Closed-form bounds for a 16-site piece of the square lattice in the Hubbard model

The sites, with one orbital each, lie on a square grid:

 1   2
 3   4   5   6   7
     8   9  10  11
        12  13  14
            15
            16

The 21 nearest-neighbour bonds are 1–2, 3–4–5–6–7, 8–9–10–11, 12–13–14, 15–16, 1–3, 2–4, 4–8, 5–9, 6–10, 7–11, 9–12, 10–13, 11–14 and 13–15. The Hamiltonian is H = −t Σ hᵢⱼ + U Σ nᵢ↑nᵢ↓, where hᵢⱼ = Σσ (c†ᵢσ cⱼσ + h.c.) hops along a bond. Here t = 1 and U = 3, so energies are in units of t.

We bracket E₀, the lowest energy of this finite lattice model with 16 electrons, from the bond graph and its spectrum. Working figures are rounded, while bounds come from interval arithmetic.

Bounds are rounded outwards (lower ones down, upper ones up), and working figures to the nearest. Gaps and percentages come from the printed bounds.

The graph is bipartite, with the nine sites 2, 3, 5, 7, 8, 10, 12, 14 and 15 on one sublattice and seven on the other, so by Lieb's theorem the ground state has spin 1. Its adjacency matrix A has two zero eigenvalues, and the others are ±x, where y = x² solves y⁷ − 21y⁶ + 157y⁵ − 529y⁴ + 836y³ − 568y² + 135y − 6 = 0. So x = 3.0228, 2.3283, 1.6552, 1.5429, 0.9508, 0.6003 and 0.2388. Dropping the repulsion gives E₀ ≥ −2Σx ≥ −20.679.

At half filling the repulsion equals 1.5Σ(nᵢ − 1)². Shared equally among each site's bonds, it leaves 21 dimers, whose lowest states are singlets at w/2 − √(w²/4 + 4), with w the mean of 3/degree over the two ends.

degrees | bonds | w | energy ≥
1 and 2 | 1 | 9/4 | −1.1697
2 and 2 | 2 | 3/2 | −1.3861
2 and 3 | 3 | 5/4 | −1.4704
2 and 4 | 8 | 9/8 | −1.5151
3 and 3 | 1 | 1 | −1.5616
3 and 4 | 4 | 7/8 | −1.6098
4 and 4 | 2 | 3/4 | −1.6599

These add up to −31.7945, worse than dropping the repulsion. Give each site all of its repulsion and half of each hop. Its d neighbours act as one orbital with hopping √d/2, so that star's lowest energy is 0.75 − √(0.5625 + d). With one of degree 1, eight of degree 2, three of degree 3 and four of degree 4, E₀ ≥ −0.5000 − 8×0.8508 − 3×1.1375 − 4×1.3861 = −16.2633.

Langer and Mattis's bound splits H − 12 by spin, into two copies of Tσ + 0.75Σsᵢ(nᵢσ − ½), where Tσ is one spin's hopping and sᵢ = 2nᵢ,−σ − 1 = ±1 is conserved. With s the diagonal matrix of those signs, each is at least −½tr√(A² + 0.5625 − 0.75(As + sA)). Changing sign on one sublattice reverses only the last term, so by concavity it can be dropped:
E₀ ≥ 12 − tr√(A² + 0.5625) ≈ 12 − 2(3.1145 + 2.4461 + 1.8172 + 1.7155 + 1.2110 + 0.9607 + 0.7871) − 2×0.75 = −13.6042, and the certified bound is E₀ ≥ −13.605.

For upper bounds, let the two spins fill the negative levels of −A with opposite staggered potentials ±Δ. At Δ = 1, with ω = √(x² + Δ²), each eigenvalue ±x contributes −x²/ω to the hopping energy and Δ/ω to the total staggered moment.

x | eigenvalues | ω | x²/ω | Δ/ω
3.0228 | 2 | 3.184 | 2.870 | 0.314
2.3283 | 2 | 2.534 | 2.139 | 0.395
1.6552 | 2 | 1.934 | 1.417 | 0.517
1.5429 | 2 | 1.839 | 1.294 | 0.544
0.9508 | 2 | 1.380 | 0.655 | 0.725
0.6003 | 2 | 1.166 | 0.309 | 0.858
0.2388 | 2 | 1.028 | 0.055 | 0.973
0.0000 | 2 | 1.000 | 0.000 | 1.000

The hopping energy is −17.478, and the moment per site is m = 0.6658. Each site's double occupancy is (1 − mᵢ²)/4, and uneven moments only lower the total, so this spin-density wave's repulsion is at most 12(1 − m²) ≈ 6.681, and E₀ ≤ −10.796. A self-consistent unrestricted determinant reaches −10.860, with |n↑ − n↓| = 0.77 (16), 0.75 (2, 3), 0.72 (8, 12), 0.71 (7), 0.70 (1, 14), 0.65 (5), 0.64 (10), 0.62 (15), 0.60 (6, 11), 0.54 (4, 9) and 0.51 (13) on the sites in brackets.

A product of singlets puts the two-electron ground state on 1–3, 4–8, 6–7, 9–12, 10–13, 11–14 and 15–16 (1.5 − √6.25 = −1.0000 each), and leaves one electron on each of sites 2 and 5. The other 14 bonds average to zero, so E₀ ≤ −7.000.

With the unrestricted determinant, −13.605 ≤ E₀ ≤ −10.860, a gap of 25% of that state's binding energy from separate sites. Redoing the closed-form constructions at other U gives:

U | E₀ ≥ | ≤ spin-density wave | ≤ product of singlets | gap to the best of these
0.5 | −19.064 | −18.721 | −12.358 | 1.8%
1 | −17.682 | −16.809 | −10.930 | 5.2%
2 | −15.412 | −13.411 | −8.652 | 15%
4 | −12.130 | −8.883 | −5.798 | 37%
8 | −8.266 | −4.995 | −3.304 | 65%
16 | −4.844 | −2.590 | −1.723 | 87%